Stability against breakup of a negative biexciton with hole masses 3 and 2 and electron masses 1.5, 1 and 1 in a plane

Five point charges move in a continuous plane, with H = Σ pᵢ²/2mᵢ + Σᵢ<ⱼ qᵢqⱼ/rᵢⱼ and ħ = 1. Particles 1 to 5 have charges +1, +1, −1, −1, −1 and masses 3, 2, 1.5, 1, 1. E is the bottom of the spectrum, at zero total momentum, with identical particles symmetric in space. Labels such as 13 name groups of particles. Is there a bound state, and by how much?

All bounds are rounded outwards (lower ones down, upper ones up). Percentages come from the printed numbers and, except the first trial function's, are rounded down.

By the HVZ theorem the continuum starts at the lowest breakup into two fragments. A trial energy proves binding only against lower bounds on those. A fragment with no attraction counts as 0, and a pair with attraction −g/r and ν = 1/mᵢ + 1/mⱼ has −2g²/ν. Triples are bounded below by a verified local energy (Barta) or by their pairs, and quadruples by a splitting into triples. Upper bounds come from Gaussians or from their own breakups. Rounded outwards:
13: g = 1, ν = 1, energy −2
14, 15: g = 1, ν = 4/3, energy −1.5
23: g = 1, ν = 7/6, energy [−1.7143, −1.7142]
24, 25: g = 1, ν = 1.5, energy [−1.3334, −1.3333]
123: [−2.1465, −2.1273], at least 6.3% below its pair 13
124, 125: [−1.6479, −1.6325], at least 8.8% below its pair 14
134, 135: [−2.0496, −2.0384], at least 1.9% below its pair 13
145: [−1.6876, −1.6706], at least 11% below its pair 14
234, 235: [−1.7717, −1.7596], at least 2.6% below its pair 23
245: [−1.4961, −1.4861], at least 11% below its pair 24
1234, 1235: [−4.3677, −3.6132]
1245: [−3.7560, −3.1391]
1345: [−2.5073, −2.0384]
2345: [−2.1976, −1.7596]

The breakups, up to symmetry, are:
fragments | their charges | energy
1234 + 5 | 0, −1 | [−4.3677, −3.6132]
245 + 13 | −1, 0 | [−3.4961, −3.4861]
145 + 23 | −1, 0 | [−3.4019, −3.3848]
134 + 25 | −1, 0 | [−3.3830, −3.3717]
234 + 15 | −1, 0 | [−3.2717, −3.2596]
1245 + 3 | 0, −1 | [−3.7560, −3.1391]
123 + 45 | +1, −2 | [−2.1465, −2.1273]
1345 + 2 | −2, +1 | [−2.5073, −2.0384]
2345 + 1 | −2, +1 | [−2.1976, −1.7596]
124 + 35 | +1, −2 | [−1.6479, −1.6325]
345 + 12 | −3, +2 | 0
The threshold is in [−4.3677, −3.6132].

A first trial function is exp(−Σ aᵢⱼrᵢⱼ²), with a₁₃ = 1.6, a₁₄ = a₁₅ = 0.0060, a₂₃ = 0.0078, a₂₄ = a₂₅ = 0.29 and the rest zero. Its kinetic energy is Σaν ≈ (1.6 × 1 + 2 × 0.0060 × 4/3 + 0.0078 × 7/6 + 2 × 0.29 × 1.5) ≈ 2.50. Each ⟨1/r⟩ is √(2π/Ω), where Ω is the pair's resistance in a network of conductances aᵢⱼ: Ω₁₂ = 51.23, Ω₁₃ = 0.6232, Ω₁₄ = Ω₁₅ = 52.55, Ω₂₃ = 51.36, Ω₂₄ = Ω₂₅ = 3.399, Ω₃₄ = Ω₃₅ = 52.69, Ω₄₅ = 6.757. The potential energy is 0.3502 − 3.175 − 2 × 0.3458 − 0.3498 − 2 × 1.360 + 2 × 0.3453 + 0.9643 ≈ −4.93. The total, about −2.43, is 44% short of −4.3677.

Sums of such Gaussians, symmetrized and with every aᵢⱼ locally optimized as a random search adds terms, under a growing cap on their widths, give in ball arithmetic the upper bounds U. Margins are relative, and rounded down.
Gaussians | U | margin below −4.3677 | below −3.6132 (no proof) | seconds
1 | −2.70 | −38.2% | −25.3% | 0.09
4 | −3.32 | −24.0% | −8.12% | 0.4
12 | −3.71 | −15.1% | 2.67% | 1.1
35 | −3.8664 | −11.5% | 7.00% | 2.5
100 | −3.9100 | −10.5% | 8.21% | 6.8
300 | −3.9187 | −10.3% | 8.45% | 36

The best U is 0.31 below the fragments' own upper bound, but two upper bounds prove nothing. Binding stays unproved until 1234 + 5 can be shown to lie above −3.9187. A separate splitting of H into triples gives E ≥ −5.900, so the binding energy is at most 2.29.

In the last trial state (⟨1/r⟩ is rounded so as to raise the energy, and ⟨r⟩ is uncertified):
pairs | qᵢqⱼ | ⟨1/r⟩ | ⟨r⟩ | ⟨r⟩ of the pair alone
12 | +1 | 1.4813 | 1.01 | –
13 | −1 | 2.9059 | 0.749 | 0.500
14, 15 | −1 | 1.8671 | 1.14 | 0.667
23 | −1 | 2.3846 | 0.878 | 0.583
24, 25 | −1 | 1.8279 | 1.14 | 0.750
34, 35 | +1 | 1.1902 | 1.35 | –
45 | +1 | 0.98170 | 1.61 | –